Ground-state bootstrap of a ring of quartic oscillators with one diagonal

On the whole of ℝ⁴, with ħ = 1, H = ½(p_x² + p_y² + p_z² + p_w²) + V and
  V = 0.5(x² + y² + z² + w²) + (x⁴ + y⁴ + z⁴ + w⁴) + 0.5[(x − w)² + (x − y)² + (x − z)² + (y − z)² + (z − w)²].
Bound the ground energy E₀ on both sides.

Bounds, including derived ones, are rounded outwards (lower ones down, upper ones up). Widths, growth factors and percentages come from the printed numbers, and keep two significant digits.

Expanded, V = x⁴ + y⁴ + z⁴ + w⁴ + 2x² − xy − xz − xw + 1.5y² − yz + 2z² − zw + 1.5w². The ground state is invariant under (x, y, z, w) → (−x, −y, −z, −w), (y, w) → (w, y) and (x, z) → (z, x). The partial derivatives of V are
  V_x = 4x³ + 4x − y − z − w
  V_y = 4y³ − x + 3y − z
  V_z = 4z³ − x − y + 4z − w
  V_w = 4w³ − x − z + 3w
Stationarity, ⟨[H, O]⟩ = 0, gives
  O = xp_x: ⟨p_x²⟩ = 4⟨x⁴⟩ + 4⟨x²⟩ − ⟨xy⟩ − ⟨xz⟩ − ⟨xw⟩
  O = yp_y: ⟨p_y²⟩ = 4⟨y⁴⟩ − ⟨xy⟩ + 3⟨y²⟩ − ⟨yz⟩
  O = xp_y − yp_x: −4⟨x³y⟩ + 4⟨xy³⟩ − ⟨x²⟩ − ⟨xy⟩ − ⟨xz⟩ + ⟨y²⟩ + ⟨yz⟩ + ⟨yw⟩ = 0
  O = xp_w − wp_x: −4⟨x³w⟩ + 4⟨xw³⟩ − ⟨x²⟩ − ⟨xz⟩ − ⟨xw⟩ + ⟨yw⟩ + ⟨zw⟩ + ⟨w²⟩ = 0
  O = yp_z − zp_y: −4⟨y³z⟩ + 4⟨yz³⟩ − ⟨xy⟩ + ⟨xz⟩ − ⟨y²⟩ + ⟨yz⟩ − ⟨yw⟩ + ⟨z²⟩ = 0
  O = zp_w − wp_z: −4⟨z³w⟩ + 4⟨zw³⟩ − ⟨xz⟩ + ⟨xw⟩ + ⟨yw⟩ − ⟨z²⟩ − ⟨zw⟩ + ⟨w²⟩ = 0
So E₀ = ⟨ε⟩, with ε = 3x⁴ + 3y⁴ + 3z⁴ + 3w⁴ + 4x² − 2xy − 2xz − 2xw + 3y² − 2yz + 4z² − 2zw + 3w².

Every state has ⟨O†O⟩ ≥ 0, and the ground state also has ⟨O†[H, O]⟩ ≥ 0, as O cannot lower its energy. For O = ∂_x + W, with a polynomial W, these are ⟨P⟩ ≥ 0 and ⟨N⟩ ≥ 0, where
  P = xV_x + W² − W_x, N = ½V_xx − 2WV_x + 0.5|∇W|², and likewise in the other variables.

From below:
  O = ∂_x + 2.2x − 0.26y − 0.26z − 0.26w: P₁ = 4x⁴ + 8.84x² − 2.144xy − 2.144xz − 2.144xw + 0.0676y² + 0.1352yz + 0.1352yw + 0.0676z² + 0.1352zw + 0.0676w² − 2.2
  O = ∂_y − 0.26x + 2y − 0.26z − 0.03w: P₂ = 4y⁴ + 0.0676x² − 2.04xy + 0.1352xz + 0.0156xw + 7y² − 2.04yz − 0.12yw + 0.0676z² + 0.0156zw + 0.0009w² − 2
  O = ∂_z − 0.26x − 0.26y + 2.2z − 0.26w: P₃ = 4z⁴ + 0.0676x² + 0.1352xy − 2.144xz + 0.1352xw + 0.0676y² − 2.144yz + 0.1352yw + 8.84z² − 2.144zw + 0.0676w² − 2.2
  O = ∂_w − 0.26x − 0.03y − 0.26z + 2w: P₄ = 4w⁴ + 0.0676x² + 0.0156xy + 0.1352xz − 2.04xw + 0.0009y² + 0.0156yz − 0.12yw + 0.0676z² − 2.04zw + 7w² − 2
  ε − 0.5P₁ − 0.5P₂ − 0.5P₃ − 0.5P₄ = x⁴ + y⁴ + z⁴ + w⁴ − 0.5214x² + 0.0166xy + 0.0088xz + 0.0166xw − 0.56805y² + 0.0166yz − 0.0152yw − 0.5214z² + 0.0166zw − 0.56805w² + 4.2
This is 3.87 plus a sum of squares, whose exact Gram matrix has size 11.
Hence E₀ ≥ 3.87.

From above:
  O = ∂_x + 2.8x + 0.06y + 0.05z + 0.06w: N₅ = −22.4x⁴ − 0.48x³y − 0.4x³z − 0.48x³w − 16.4x² + 5.12xy + 5.2xz + 5.12xw + 0.12y² + 0.22yz + 0.24yw + 0.1z² + 0.22zw + 0.12w² + 5.92485
  O = ∂_y + 0.06x + 2.7y + 0.06z + 0.04w: N₆ = −0.48xy³ − 21.6y⁴ − 0.48y³z − 0.32y³w + 0.12x² + 5.04xy + 0.24xz + 0.08xw − 10.2y² + 5.04yz − 0.24yw + 0.12z² + 0.08zw + 5.1494
  O = ∂_z + 0.05x + 0.06y + 2.8z + 0.06w: N₇ = −0.4xz³ − 0.48yz³ − 22.4z⁴ − 0.48z³w + 0.1x² + 0.22xy + 5.2xz + 0.22xw + 0.12y² + 5.12yz + 0.24yw − 16.4z² + 5.12zw + 0.12w² + 5.92485
  O = ∂_w + 0.06x + 0.04y + 0.06z + 2.7w: N₈ = −0.48xw³ − 0.32yw³ − 0.48zw³ − 21.6w⁴ + 0.12x² + 0.08xy + 0.24xz + 5.04xw + 0.08yz − 0.24yw + 0.12z² + 5.04zw − 10.2w² + 5.1494
  −ε − 0.2N₅ − 0.2N₆ − 0.2N₇ − 0.2N₈ = 1.48x⁴ + 0.096x³y + 0.08x³z + 0.096x³w + 0.096xy³ + 0.08xz³ + 0.096xw³ + 1.32y⁴ + 0.096y³z + 0.064y³w + 0.096yz³ + 0.064yw³ + 1.48z⁴ + 0.096z³w + 0.096zw³ + 1.32w⁴ − 0.788x² − 0.092xy − 0.176xz − 0.092xw − 1.008y² − 0.092yz − 0.788z² − 0.092zw − 1.008w² − 4.4297
This is −5.1 plus a sum of squares, whose exact Gram matrix has size 11.
Hence E₀ ≤ 5.1.

Give weight 1 to x, y, z and w and weight 2 to each momentum. Both conditions, for all O up to a total weight, and stationarity, for products of two such O, form a semidefinite program in the moments. Its least and greatest ⟨H⟩ bound E₀, and its duals are checked exactly. The width between the bounds is relative to the zero-point energy, E₀ − min V ≈ 4.31.

constraints | free moments | lower | upper | width | seconds
⟨V⟩ with position moments only | 19 | 0 | none | — | 0.04
weight 2, without ⟨O†[H, O]⟩ ≥ 0 | 18 | 3.90 | none | — | 0.05
weight 2 (19 operators) | 18 | 3.90 | 4.97 | 0.25 | 0.08
weight 3 (55 operators) | 56 | 4.3086 | 4.335 | 0.0061 | 0.4
weight 4 (140 operators) | 138 | 4.3101497 | 4.31032 | 4.0×10⁻⁵ | 4
weight 5 (316 operators) | 322 | 4.31015414 | 4.31015424 | 2.3×10⁻⁸ | 77

Trial states give E₀ ≤ 4.361 (Hartree product) and E₀ ≤ 4.31015418 (15 oscillator states a variable). The bootstrap's upper bound passes the first at weight 3.

With constraints left out at weight 3, each bound's distance from the opposite end of the best interval, [4.31015414, 4.31015418], grows by the factor in brackets:

restriction | lower | upper
momenta appear in no product | 4.3039 (×4.0) | 4.84 (×21)
no O above weight 2 mixes three variables | 4.3086 (×1.0) | 4.335 (×1.0)
⟨O†[H, O]⟩ ≥ 0 only to weight 2, stationarity kept | 3.90 (×260) | 4.97 (×27)
⟨O†O⟩ only to weight 2 | 3.90 (×260) | 4.97 (×27)
no O of weight 3 acts on x or z | 4.12 (×120) | 4.61 (×12)

The same constraints bound other means. The further columns are uncertified.

mean of | certified at weight 3 | a loose optimum at weight 2, without ⟨O†[H, O]⟩ ≥ 0 | Hartree product state
x² | [0.2044, 0.2076] | 0.2423 | 0.20
y² | [0.2169, 0.2211] | 0.26 | 0.22
xy | [0.0205, 0.0230] | 0.037 | 0 within 10⁻⁴
yw | [0.0045, 0.0077] | 0.014 | 0 within 10⁻⁴
x⁴ | [0.1212, 0.1258] | 0.05869 | 0.11
p_x² | [1.2483, 1.2574] | 1.09 | 1.26

The loose optimum has ⟨x⁴⟩/⟨x²⟩² = 1.00, as if |x| took a single value, while the true ratio is in [2.81, 3.02]. O = x + 0.93y + z + 0.93w − 0.07x³ − 0.02x²y − 0.02x²z − 0.02x²w − 0.02xz² − 0.02yz² − 0.07z³ − 0.02z²w has zero mean, ⟨O[H, O]⟩ ≤ 1.7577 and ⟨O²⟩ ≥ 0.9327, so E₁ − E₀ ≤ 1.885 (diagonalization gives 1.835). A Gaussian with variances 0.2, 0.21, 0.2 and 0.21 gives E₀ ≤ 4.3751, above the best upper bound by 1.5% of the zero-point energy.